The spinless Salpeter equation for two quarks of mass 0.25 GeV in the Cornell potential

In the continuum in three dimensions (ħ = c = 1, r in GeV⁻¹), H = 2√(p² + 0.0625) + V(r), with V = −0.6/r + 0.15r. Bound the lowest level E for ℓ = 0, 1 and 2. Gaps are relative to the kinetic energy, without the rest mass.

Bounds are rounded outwards (lower ones down, upper ones up). Gaps and other percentages come from the printed numbers.

Two local substitutes for the root give lower bounds. One is Herbst's inequality, which in the sector ℓ is |p| ≥ C/r with C = 2Γ(ℓ/2 + 1)²/Γ(ℓ/2 + ½)². It's applied after √(p² + 0.0625) ≥ s|p| + 0.25√(1 − s²) for any s in [0, 1]. The other uses that the square root is operator monotone: for any φ(r), 0.0625 + p² ≥ M = 0.0625 + φ′ + (2ℓ + 2)φ/r − φ², so H ≥ V + 2√M if M ≥ 0. From above, the root lies below each tangent (0.0625 + p² + μ²)/(2μ), which gives a Schrödinger operator, and Ritz's method can take it exactly in momentum space. All bounds are proved in interval arithmetic. Brackets show the gap to the best bound on the other side.

For ℓ = 0, where the kinetic energy is about 0.524 (uncertified):
- With C = 2/π and s = 0.83, V + 1.66C/r ≥ 0.5235, with its minimum at r ≈ 1.7, and the mass adds about 0.2789, so E ≥ 0.802 (69%).
- φ = 0.5/r gives M = 0.25/r² + 0.0625 and E ≥ 0.650 (98%), tightest at r ≈ 1.3.
- φ = 0.3/r + 0.185r e^(−0.2r) gives M = 0.21/r² + 0.0625 + 0.444e^(−0.2r) − 0.037r e^(−0.2r) − 0.034225r²e^(−0.4r) and E ≥ 1.074 (17%), tightest at r ≈ 0.88 and 4.4.
- φ = 0.11/r + 0.11r e^(−0.2r) + 0.16r/√(0.01 + r²) gives M = 0.0979/r² + 0.0625 + 0.3058e^(−0.2r) − 0.022r e^(−0.2r) + 0.4448/√(0.01 + r²) − 0.0121r²e^(−0.4r) − 0.0352r²e^(−0.2r)/√(0.01 + r²) − 0.0256r²/(0.01 + r²) − 0.16r²/(0.01 + r²)^(3/2) and E ≥ 1.106 (11%), tightest at r ≈ 3.2.
- The best φ solves a Klein–Gordon problem: a validated node count shows 0.0625 + p² ≥ max(1.121 − V, 0)²/4, so E ≥ 1.121 (7.7%).
- The nonrelativistic tangent μ = 0.25 adds 0.5 to the level of p²/0.25 + V, at most 0.8713, so E ≤ 1.372 (48%).
- The tangent μ = 0.5 adds 0.625 to the level of p²/0.5 + V, at most 0.6021, so E ≤ 1.228 (20%).
- The radial function e^(−0.51r) has ⟨V⟩ = 1149/8500 ≈ 0.1352 and ⟨p²⟩ = 0.2601, so Jensen's inequality would put its kinetic term below 1.1360. Its momentum density, ∝ p²/(p² + 0.2601)⁴, gives about 1.0289, so E ≤ 1.165 (8.4%).
- Polynomials of 4, 6 and 8 terms times e^(−r) give E ≤ 1.16296, 1.16174 and 1.16159 (1.7 s).
So 1.121 ≤ E ≤ 1.16159, a gap of 7.7%. The last Ritz step gained 0.37% of that.

For ℓ = 1, where the kinetic energy is about 0.598 (uncertified):
- With C = π/2 and s = 0.87, V + 1.74C/r ≥ 1.1313, with its minimum at r ≈ 3.8, and the mass adds about 0.2465, so E ≥ 1.377 (44%).
- φ = 1.5/r gives M = 2.25/r² + 0.0625 and E ≥ 1.345 (49%), tightest at r ≈ 3.6.
- φ = 0.07/r + 0.22r e^(−0.2r) gives M = 0.2051/r² + 0.0625 + 1.0692e^(−0.2r) − 0.044r e^(−0.2r) − 0.0484r²e^(−0.4r) and E ≥ 1.566 (12%), tightest at r ≈ 0.54 and 5.0.
- φ = 0.104/r + 0.156r e^(−0.2r) + 11.3r/(400 + r²) gives M = 0.301184/r² + 0.0625 + 0.747552e^(−0.2r) − 0.0312r e^(−0.2r) − 0.024336r²e^(−0.4r) + 54.1496/(400 + r²) − 3.5256r²e^(−0.2r)/(400 + r²) − 150.29r²/(400 + r²)² and E ≥ 1.609 (5.3%), tightest at r ≈ 1.1 and 4.7.
- The best φ gives E ≥ 1.626 (2.4%).
- The nonrelativistic tangent μ = 0.25 adds 0.5 to the level of p²/0.25 + V, at most 1.4015, so E ≤ 1.902 (46%).
- The tangent μ = 0.55 adds about 0.6636 to the level of p²/0.55 + V, at most 1.0199, so E ≤ 1.684 (9.7%).
- The radial function r e^(−0.54r) has ⟨V⟩ = 599/1125 ≈ 0.5324 and ⟨p²⟩ = 0.2916, so Jensen's inequality would put its kinetic term below 1.1902. Its momentum density, ∝ p⁴/(p² + 0.2916)⁶, gives about 1.1159, so E ≤ 1.649 (3.8%).
- Polynomials of 4, 6 and 8 terms times r e^(−0.8r) give E ≤ 1.64056, 1.64054 and 1.64054 (1.8 s).
So 1.626 ≤ E ≤ 1.64054, a gap of 2.4%. The last Ritz step gained under 0.1% of that.

For ℓ = 2, where the kinetic energy is about 0.715 (uncertified):
- With C = 8/π and s = 0.9, V + 1.8C/r ≥ 1.546, with its minimum at r ≈ 5.2, and the mass adds about 0.2179, so E ≥ 1.763 (31%).
- φ = 2.5/r gives M = 6.25/r² + 0.0625 and E ≥ 1.747 (33%), tightest at r ≈ 5.1.
- φ = 0.24/r + 0.14r e^(−0.1r) gives M = 1.1424/r² + 0.0625 + 0.9128e^(−0.1r) − 0.014r e^(−0.1r) − 0.0196r²e^(−0.2r) and E ≥ 1.954 (4.0%), tightest at r ≈ 4.6.
- φ = 0.5/r + 0.196r e^(−0.1r) − 0.21 gives M = 2.25/r² − 1.05/r + 0.0184 + 1.176e^(−0.1r) + 0.06272r e^(−0.1r) − 0.038416r²e^(−0.2r) and E ≥ 1.968 (2.0%), tightest at r ≈ 3.4 and 6.5.
- The best φ gives E ≥ 1.9732 (1.3%).
- The nonrelativistic tangent μ = 0.25 adds 0.5 to the level of p²/0.25 + V, at most 1.82506, so E ≤ 2.3251 (49%).
- The tangent μ = 0.61 adds about 0.71246 to the level of p²/0.61 + V, at most 1.30715, so E ≤ 2.0197 (6.5%).
- The radial function r² e^(−0.59r) has ⟨V⟩ = 22769/29500 ≈ 0.77183 and ⟨p²⟩ = 0.3481, so Jensen's inequality would put its kinetic term below 1.28157. Its momentum density, ∝ p⁶/(p² + 0.3481)⁸, gives about 1.21950, so E ≤ 1.9914 (2.5%).
- Polynomials of 4, 6 and 8 terms times r² e^(−0.8r) give E ≤ 1.982325, 1.982289 and 1.982288 (1.9 s).
So 1.9732 ≤ E ≤ 1.982288, a gap of 1.3%. The last Ritz step gained under 0.1% of that.

The step from ℓ = 0 to ℓ = 1 is therefore between 0.464 and 0.520 GeV.